Ising model on the three-layer fcc(100) film, with J₁, J₁′, J₁″ and J₂′

The infinite three-layer fcc(100) film consists of the integer points (x, y, z) with x + y + z even and z = 0, 2 (type A) or 1 (type B), with metric R² = x² + y² + z². Each site has a spin σ = ±1, and H = Σ J σᵢσⱼ, counting each pair once, with couplings labelled by symmetry class.

class | R² | example | pairs per site
1 | 2 | (0,0,0) to (1,0,1), A–B | 8/3
1′ | 2 | (0,0,0) to (1,1,0), A–A | 4/3
1″ | 2 | (1,0,1) to (0,1,1), B–B | 2/3
2′ | 4 | (−1,0,1) to (1,0,1), B–B | 2/3

Bound the ground-state energy per site, E₀, for (J₁, J₁′, J₁″, J₂′) = (2, 1, 2, 1), (−4, 4, 2, 1), (3, 3, 1, 1) and (−5, 3, 1, −1).

With spatial averages C = ⟨σᵢσⱼ⟩, the energy per site is E = (8/3)J₁C₁ + (4/3)J₁′C₁′ + (2/3)J₁″C₁″ + (2/3)J₂′C₂′. An inequality that holds in every state of a small cluster can be averaged over all the cluster's symmetry images. That makes it a linear constraint on these moments in any configuration, periodic or not. Below, a, b, c, … are the values on a cluster's sites, in order, and brackets give the classes of their pairs. Each step adds a constraint that the last optimum violates, and minimizes E again. The steps were picked from a wider search, with the final certificate known.

For (2, 1, 2, 1), E = (16/3)C₁ + (4/3)C₁′ + (4/3)C₁″ + (2/3)C₂′. Term by term, E ≥ −26/3 at the moments (C₁, C₁′, C₁″, C₂′) = (−1, −1, −1, −1).
On the equilateral triangle a (0,0,0), b (1,0,1), c (0,1,1) [ab, ac in class 1; bc in 1″], ⟨(a+b+c)²⟩ = 3 + 4C₁ + 2C₁″ ≥ 1, as the sum is odd, so L₁ = 1 + 2C₁ + C₁″ ≥ 0. It was −2 at the last optimum; now linear programming gives E ≥ −6 at (−1, −1, 1, −1).
On the equilateral triangle a (0,0,0), b (1,1,0), c (1,0,1) [ac, bc in 1; ab in 1′], (a+b+c)² ≥ 1 gives L₂ = 1 + 2C₁ + C₁′ ≥ 0. It was −2; now E ≥ −10/3 at (−1, 1, 1, −1).
On (0,0,0), (−1,0,1), (1,0,1) [ab, ac in 1; bc in 2′], (a+b+c)² ≥ 1 gives L₃ = 1 + 2C₁ + C₂′ ≥ 0. It was −2, but (0, −1, −1, −1) still reaches −10/3.
On (−1,0,1), (1,0,1), (0,1,1) [ac, bc in 1″; ab in 2′], (a+b+c)² ≥ 1 gives L₄ = 1 + 2C₁″ + C₂′ ≥ 0. It was −2; now E ≥ −26/9 at (−1/3, −1/3, −1/3, −1/3).
On a (0,0,0), b (0,−1,1), c (−1,0,1), d (1,0,1), e (0,1,1) [ab, ac, ad, ae in 1; bc, bd, ce, de in 1″; be, cd in 2′], ⟨(a+b+c+d+e)²⟩ = 5 + 8C₁ + 8C₁″ + 4C₂′ ≥ 1, so L₅ = 1 + 2C₁ + 2C₁″ + C₂′ ≥ 0. It was −2/3; now E ≥ −8/3 at (−1/2, 0, 0, 0).
The certificate is E + 8/3 = (2/3)L₁ + (4/3)L₂ + (1/3)L₃ + (1/3)L₅, in which no term is negative. From above, a search of periodic cells suggests σ = −1 only where 2x + y ≡ 0, 1 mod 4 (12-site cell). Per cell 24 of 32, 8 of 16, 4 of 8 and 4 of 8 pairs are antiparallel, which matches the optimum, so E₀ = −8/3.
Relative to the ordering energy (a uniformly random configuration’s energy minus this one’s), 8/3, the gap went 225%, 125%, 25%, 25%, 8.3%, 0, and dropping one constraint reopens it to 25% (L₁), 75% (L₂), 25% (L₃) or 8.3% (L₅). For general couplings the multipliers are (4J₁ − 4J₁′ − 2J₂′)/3 on L₁, 4J₁′/3 on L₂, (2J₁ − 2J₁′ − J₁″ + J₂′)/3 on L₃ and (2J₁′ + J₁″ + J₂′ − 2J₁)/3 on L₅. Varying J₁″ alone, the proof holds for 1 ≤ J₁″ ≤ 3. Below 1 the structure is beaten by σ = +1 on type A and σ = −1 on type B, with moments (−1, 1, 1, 1). Above 3 it is beaten by σ = −1 only where x ≡ 0 mod 2 (6-site cell), with moments (0, −1, −1, 1).

For (−4, 4, 2, 1), E = −(32/3)C₁ + (16/3)C₁′ + (4/3)C₁″ + (2/3)C₂′. With L₁ to L₅, E ≥ −50/3 at (1, −1, −1, 1).
On the sites of L₂, (a+b−c)² ≥ 1 gives L₆ = 1 − 2C₁ + C₁′ ≥ 0. It was −2; now E ≥ −6 at (1, 1, −1, 1).
The certificate is E + 6 = (2/3)L₄ + (16/3)L₆. Take σ = −1 only where x ≡ 0 mod 2 (6-site cell). Per cell 8 of 16, 8 of 8, 4 of 4 and 0 of 4 pairs are antiparallel, and the moments are (0, −1, −1, 1), so E₀ = −6.
Relative to the ordering energy, 6, the gap went 178%, 0, and dropping one constraint reopens it to 22% (L₄) or 178% (L₆). The simpler choice of σ = +1 everywhere has moments (1, 1, 1, 1), so the certificate's nonzero term is L₄ = 4, and it lies (2/3)·4 = 8/3 above the lower bound.

For (3, 3, 1, 1), E = 8C₁ + 4C₁′ + (2/3)C₁″ + (2/3)C₂′. With L₁ to L₆, E ≥ −14/3 at (0, −1, 0, −1).
The certificate is E + 14/3 = (11/3)L₂ + (1/3)L₅ + (1/3)(1 + C₁′) + (1/3)(1 + C₂′). Take σ = −1 only at (0,0,0), (0,2,0), (1,0,1), (0,1,1), (0,0,2), (0,2,2), with periods (2,2,0), (2,−2,0) (12-site cell). Per cell 16 of 32, 16 of 16, 4 of 8 and 8 of 8 pairs are antiparallel, which matches the optimum, so E₀ = −14/3.
Relative to the ordering energy, 14/3, dropping one constraint reopens the gap to 129% (L₂). Dropping just L₅ costs nothing. For general couplings the multipliers are (4J₁ − J₁″)/3 on L₂, J₁″/3 on L₅, (4J₁′ + J₁″ − 4J₁)/3 on (1 + C₁′) and (2J₂′ − J₁″)/3 on (1 + C₂′). Varying J₁″ alone, the proof holds for 0 ≤ J₁″ ≤ 2. Above 2 the structure is beaten by σ = −1 only where x ≡ 0 mod 2 (6-site cell), with moments (0, −1, −1, 1).

For (−5, 3, 1, −1), E = −(40/3)C₁ + 4C₁′ + (2/3)C₁″ − (2/3)C₂′. With L₁ to L₆, E ≥ −32/3 at (1, 1, −1, 1).
On the sites of L₁, (b+c−a)² ≥ 1 gives L₇ = 1 − 2C₁ + C₁″ ≥ 0. It was −2; now E ≥ −28/3 at (1, 1, 1, 1).
The certificate is E + 28/3 = 4L₆ + (2/3)L₇ + 4(1 − C₁) + (2/3)(1 − C₂′). Take σ = +1 everywhere. Per cell 0 of 8, 0 of 4, 0 of 2 and 0 of 2 pairs are antiparallel, which matches the optimum, so E₀ = −28/3.
Relative to the ordering energy, 28/3, the gap went 14%, 0, and dropping one constraint reopens it to 86% (L₆) or 14% (L₇). As C₁′ = 1 + L₆ − 2(1 − C₁), and C₁′ ≤ 1 always, any configuration within ε of E₀ has 1 − (1/2)ε ≤ C₁′ ≤ 1.

The searches whose results were kept took 0.6 s.